The order of the low levels of BeHeH⁵⁺ (isosceles triangle with apex angle 90°, R = 2 bohr)

Two electrons move in the continuum around fixed nuclei: Be and H are each a distance R from He, at an angle of 90°, where R = 2. In atomic units Ĥ = h₁ + h₂ + 1/r₁₂, with h = −∇²/2 − 4/r_Be − 2/r_He − 1/r_H. Energies omit the nuclear repulsion, 2/2 + 8/2 + 4/2.828 ≈ 6.414. The point group is Cs, with Be at (0.90, 0, 0), He at (−0.99, −0.63, 0) and H at (−1.63, 1.26, 0). Levels are numbered 1¹A′, 2¹A′, … in each sector. How much of their order can be proved?

Bounds are rounded outwards (lower ones down, upper ones up). Gaps come from the printed numbers.

The states of h below −1.43 are counted by the eigenvalues above 1 of its Birman–Schwinger kernel. Expanding that in 1950 Sturmians, with a bound on the rest, shows that eigenvalue number 22 is at most 0.979, so there are only 21: 15×a′ + 6×a″. Gaussian orbitals |i⟩ approximate those, and 2×a″ + 6×a′ more allow for correlation. Bounds on their residuals prove h ≥ Σ eᵢ|i⟩⟨i| − 1.43(1 − P), where P projects on all 29. These are the main ones used below, with their radius about the centre of charge, their mean inverse distance from each kind of centre (which shows where they sit) and their e:

orbital | √⟨r²⟩ | ⟨1/r_Be⟩ | ⟨1/r_He⟩ | ⟨1/r_H⟩ | e
1a′ | 0.992 | 4.01 | 0.50 | 0.35 | −9.382
2a′ | 1.25 | 0.62 | 1.85 | 0.51 | −4.634
3a′ | 1.42 | 0.93 | 0.63 | 0.50 | −3.394
1a″ | 1.47 | 1.00 | 0.52 | 0.37 | −3.317
4a′ | 1.4 | 1.00 | 0.96 | 0.41 | −3.246

Without repulsion a configuration has its bare energy, the sum of its e. A state with an electron outside P is only known to lie above −9.382 − 1.43 = −10.812, a ceiling on every bound from these orbitals. Bazley's projection restores part of the repulsion: by Cauchy–Schwarz, 1/r₁₂ is at least the operator that is (Q r₁₂ Q)⁻¹ on a set Q of configurations and 0 elsewhere, so that replacement lowers every level. Here Q holds all 841 products, and the true Ĥ in the same space gives upper bounds (23 s). Each gap is relative to the level's distance below the one-electron ion at −9.357.

level | leading configuration (uncertified) | its bare energy | lower | upper | gap
1¹A′ | (1a′)² 98% | −9.382 − 9.382 = −18.764 | −16.637 | −16.357 | 4.0%
1³A′ | 1a′ 2a′ 98% | −9.382 − 4.634 = −14.016 | −13.451 | −13.408 | 1.1%
2¹A′ | 1a′ 2a′ 97% | −9.382 − 4.634 = −14.016 | −13.434 | −13.386 | 1.2%
2³A′ | 1a′ 3a′ 83% | −9.382 − 3.394 = −12.776 | −12.065 | −12.024 | 1.5%
3¹A′ | 1a′ 3a′ 74% | −9.382 − 3.394 = −12.776 | −12.035 | −11.986 | 1.9%
1³A″ | 1a′ 1a″ 92% | −9.382 − 3.317 = −12.699 | −11.891 | −11.844 | 1.9%
3³A′ | 1a′ 4a′ 88% | −9.382 − 3.246 = −12.628 | −11.865 | −11.813 | 2.1%
1¹A″ | 1a′ 1a″ 87% | −9.382 − 3.317 = −12.699 | −11.844 | −11.780 | 2.6%
4¹A′ | 1a′ 4a′ 86% | −9.382 − 3.246 = −12.628 | −11.775 | −11.682 | 4.0%

The same calculation puts every other level at −11.629 or above, so exactly 5·1 + 4·3 = 17 states lie lower, counting each level's spin and spatial degeneracy. The proved order is 1¹A′ < {1³A′, 2¹A′} < {2³A′, 3¹A′} < {1³A″, 3³A′, 1¹A″} < 4¹A′, with chains of overlapping enclosures in braces.

Separate Temple–Lehmann bounds with correlated Gaussians narrow 1¹A′ to [−16.3734700, −16.3734400], 1³A′ to [−13.409265, −13.409142] and 1³A″ to [−11.85112, −11.84990]. That also proves that 1³A″ lies below 1¹A″.

Where one configuration makes up at least half of both a triplet and a singlet of the same symmetry, the best of these enclosures test Hund's rule. The means are those of the pure configuration in each spin:

configuration | levels | ⟨r₁₂⟩ | ⟨1/r₁₂⟩ | singlet − triplet | lower level
1a′ 2a′ | 1³A′, 2¹A′ | 1.89, 1.88 | 0.591, 0.627 | [−0.024858, 0.023265] | undecided
1a′ 3a′ | 2³A′, 3¹A′ | 1.48, 1.43 | 0.832, 0.952 | [−0.011, 0.079] | undecided
1a′ 1a″ | 1³A″, 1¹A″ | 1.34, 1.27 | 0.903, 1.04 | [0.00590, 0.07112] | triplet
1a′ 4a′ | 3³A′, 4¹A′ | 1.53, 1.47 | 0.837, 0.999 | [0.038, 0.183] | triplet